A ferromagnet with one antiferromagnetic bond on a wheel with six spokes

For spins ½, Dᵢⱼ = 1/4 − Sᵢ·Sⱼ projects a pair on its singlet. Up to which K is the polarized state, of energy 0, a ground state?
  (a) H = 2D₁₂ + 2D₁₆ + D₁₇ + 2D₂₃ + D₂₇ + D₃₇ + 2D₄₅ + D₄₇ + 2D₅₆ + D₅₇ + D₆₇ − K·D₃₄
  (b) H = D₁₂ + D₁₆ + D₁₇ + D₂₃ + D₂₇ + D₃₄ + D₃₇ + D₄₅ + D₄₇ + D₅₆ + D₆₇ − K·D₅₇
  (c) H = D₁₂ + D₁₆ + D₁₇ + 2D₂₃ + 2D₃₄ + 2D₃₇ + D₄₅ + D₄₇ + D₅₆ + D₅₇ + D₆₇ − K·D₂₇
  (d) H = D₁₂ + D₁₇ + 4D₂₃ + D₂₇ + D₃₄ + D₃₇ + 4D₄₅ + D₄₇ + D₅₆ + D₅₇ + D₆₇ − K·D₁₆

Bounds are rounded outwards (lower ones down, upper ones up).

(a) By the octopus inequality of Caputo, Liggett and Richthammer, a star of positive couplings obeys Σᵢ JᵢDₖᵢ ≥ Σ JᵢJⱼDᵢⱼ/ΣJ, summed over the pairs of its ends, just as a star of conductances equals a mesh. Remove sites 1, 2, 5, 6 and 7 in turn:
  2D₁₂ + 2D₁₆ + D₁₇ ≥ (4/5)D₂₆ + (2/5)D₂₇ + (2/5)D₆₇, making (7/5)D₂₇ and (7/5)D₆₇
  2D₂₃ + (4/5)D₂₆ + (7/5)D₂₇ ≥ (8/21)D₃₆ + (2/3)D₃₇ + (4/15)D₆₇, making (5/3)D₃₇ and (5/3)D₆₇
  2D₄₅ + 2D₅₆ + D₅₇ ≥ (4/5)D₄₆ + (2/5)D₄₇ + (2/5)D₆₇, making (7/5)D₄₇ and (31/15)D₆₇
  (8/21)D₃₆ + (4/5)D₄₆ + (31/15)D₆₇ ≥ (32/341)D₃₄ + (8/33)D₃₇ + (28/55)D₄₇, making (21/11)D₃₇ and (21/11)D₄₇
  (21/11)D₃₇ + (21/11)D₄₇ ≥ (21/22)D₃₄, making (65/62)D₃₄
So H ≥ (65/62 − K)D₃₄, whatever the number of flipped spins.

One flipped spin with amplitudes cᵢ has 2⟨ψ|Dᵢⱼ|ψ⟩ = (cᵢ − cⱼ)². Take the network's voltages, in reverse order: c₃ = 62, c₄ = 0,
  c₇ = (c₃ + c₄)/2 = 31
  c₆ = (217c₇ + 40c₃ + 84c₄)/341 = 27
  c₅ = (2c₄ + 2c₆ + c₇)/5 = 17
  c₂ = (10c₃ + 7c₇ + 4c₆)/21 = 45
  c₁ = (2c₂ + 2c₆ + c₇)/5 = 35
Then 2⟨ψ|H|ψ⟩ = 2·10² + 2·8² + 4² + 2·17² + 14² + 31² + 2·17² + 31² + 2·10² + 14² + 4² − 62²K = 4030 − 3844K. The threshold is exactly K = 65/62 ≈ 1.0484.

Subtracting the mean of c leaves this unchanged, and makes the squared norm 9073 − 217²/7 = 2346. At K = 2, then, the ground-state energy is at least 65/62 − 2 = −59/62 ≥ −0.9517 and at most (4030 − 7688)/(2·2346) = −1829/2346 ≤ −0.7796. Numerically (uncertified) it is −0.823.

(b) Remove sites 1, 2, 3, 4 and 6 in turn:
  D₁₂ + D₁₆ + D₁₇ ≥ (1/3)D₂₆ + (1/3)D₂₇ + (1/3)D₆₇, making (4/3)D₂₇ and (4/3)D₆₇
  D₂₃ + (1/3)D₂₆ + (4/3)D₂₇ ≥ (1/8)D₃₆ + (1/2)D₃₇ + (1/6)D₆₇, making (3/2)D₃₇ and (3/2)D₆₇
  D₃₄ + (1/8)D₃₆ + (3/2)D₃₇ ≥ (1/21)D₄₆ + (4/7)D₄₇ + (1/14)D₆₇, making (11/7)D₄₇ and (11/7)D₆₇
  D₄₅ + (1/21)D₄₆ + (11/7)D₄₇ ≥ (1/55)D₅₆ + (3/5)D₅₇ + (1/35)D₆₇, making (56/55)D₅₆ and (8/5)D₆₇
  (56/55)D₅₆ + (8/5)D₆₇ ≥ (28/45)D₅₇, making (11/9)D₅₇
So H ≥ (11/9 − K)D₅₇.

The voltages are c₅ = 18, c₇ = 0,
  c₆ = (7c₅ + 11c₇)/18 = 7
  c₄ = (21c₅ + 33c₇ + c₆)/55 = 7
  c₃ = (8c₄ + 12c₇ + c₆)/21 = 3
  c₂ = (3c₃ + 4c₇ + c₆)/8 = 2
  c₁ = (c₂ + c₆ + c₇)/3 = 3
Then 2⟨ψ|H|ψ⟩ = 1² + 4² + 3² + 1² + 2² + 4² + 3² + 11² + 7² + 11² + 7² − 18²K = 396 − 324K. The threshold is exactly K = 11/9 ≈ 1.2222.

The squared norm becomes 444 − 40²/7 = 1508/7. At K = 2, then, the ground-state energy is at least 11/9 − 2 = −7/9 ≥ −0.7778 and at most (396 − 648)/(2·(1508/7)) = −441/754 ≤ −0.5848. Numerically it is −0.631.

(c) Remove sites 1, 3, 4, 5 and 6 in turn:
  D₁₂ + D₁₆ + D₁₇ ≥ (1/3)D₂₆ + (1/3)D₂₇ + (1/3)D₆₇, making (4/3)D₆₇
  2D₂₃ + 2D₃₄ + 2D₃₇ ≥ (2/3)D₂₄ + (2/3)D₂₇ + (2/3)D₄₇, making D₂₇ and (5/3)D₄₇
  (2/3)D₂₄ + D₄₅ + (5/3)D₄₇ ≥ (1/5)D₂₅ + (1/3)D₂₇ + (1/2)D₅₇, making (4/3)D₂₇ and (3/2)D₅₇
  (1/5)D₂₅ + D₅₆ + (3/2)D₅₇ ≥ (2/27)D₂₆ + (1/9)D₂₇ + (5/9)D₆₇, making (11/27)D₂₆, (13/9)D₂₇ and (17/9)D₆₇
  (11/27)D₂₆ + (17/9)D₆₇ ≥ (187/558)D₂₇, making (331/186)D₂₇
So H ≥ (331/186 − K)D₂₇.

The voltages are c₂ = 186, c₇ = 0,
  c₆ = (51c₇ + 11c₂)/62 = 33
  c₅ = (10c₆ + 15c₇ + 2c₂)/27 = 26
  c₄ = (3c₅ + 5c₇ + 2c₂)/10 = 45
  c₃ = (c₂ + c₄ + c₇)/3 = 77
  c₁ = (c₂ + c₆ + c₇)/3 = 73
Then 2⟨ψ|H|ψ⟩ = 113² + 40² + 73² + 2·109² + 2·32² + 2·77² + 19² + 45² + 7² + 26² + 33² − 186²K = 61566 − 34596K. The threshold is exactly K = 331/186 ≈ 1.7796.

The squared norm becomes 49644 − 440²/7 = 153908/7. At K = 2, then, the ground-state energy is at least 331/186 − 2 = −41/186 ≥ −0.2205 and at most (61566 − 69192)/(2·(153908/7)) ≤ −0.1734. Numerically it is −0.177.

(d) Remove sites 2, 3, 4, 5 and 7 in turn:
  D₁₂ + 4D₂₃ + D₂₇ ≥ (2/3)D₁₃ + (1/6)D₁₇ + (2/3)D₃₇, making (7/6)D₁₇ and (5/3)D₃₇
  (2/3)D₁₃ + D₃₄ + (5/3)D₃₇ ≥ (1/5)D₁₄ + (1/3)D₁₇ + (1/2)D₄₇, making (3/2)D₁₇ and (3/2)D₄₇
  (1/5)D₁₄ + 4D₄₅ + (3/2)D₄₇ ≥ (8/57)D₁₅ + (1/19)D₁₇ + (20/19)D₅₇, making (59/38)D₁₇ and (39/19)D₅₇
  (8/57)D₁₅ + D₅₆ + (39/19)D₅₇ ≥ (4/91)D₁₆ + (12/133)D₁₇ + (9/14)D₆₇, making (23/14)D₁₇ and (23/14)D₆₇
  (23/14)D₁₇ + (23/14)D₆₇ ≥ (23/28)D₁₆, making (45/52)D₁₆
So H ≥ (45/52 − K)D₁₆.

The voltages are c₁ = 52, c₆ = 0,
  c₇ = (c₁ + c₆)/2 = 26
  c₅ = (57c₆ + 117c₇ + 8c₁)/182 = 19
  c₄ = (40c₅ + 15c₇ + 2c₁)/57 = 22
  c₃ = (3c₄ + 5c₇ + 2c₁)/10 = 30
  c₂ = (c₁ + 4c₃ + c₇)/6 = 33
Then 2⟨ψ|H|ψ⟩ = 19² + 26² + 4·3² + 7² + 8² + 4² + 4·3² + 4² + 19² + 7² + 26² − 52²K = 2340 − 2704K. The threshold is exactly K = 45/52 ≈ 0.8654.

The squared norm becomes 6214 − 182²/7 = 1482. At K = 1, then, the ground-state energy is at least 45/52 − 1 = −7/52 ≥ −0.1347 and at most (2340 − 2704)/(2·1482) = −7/57 ≤ −0.1228. Numerically it is −0.124.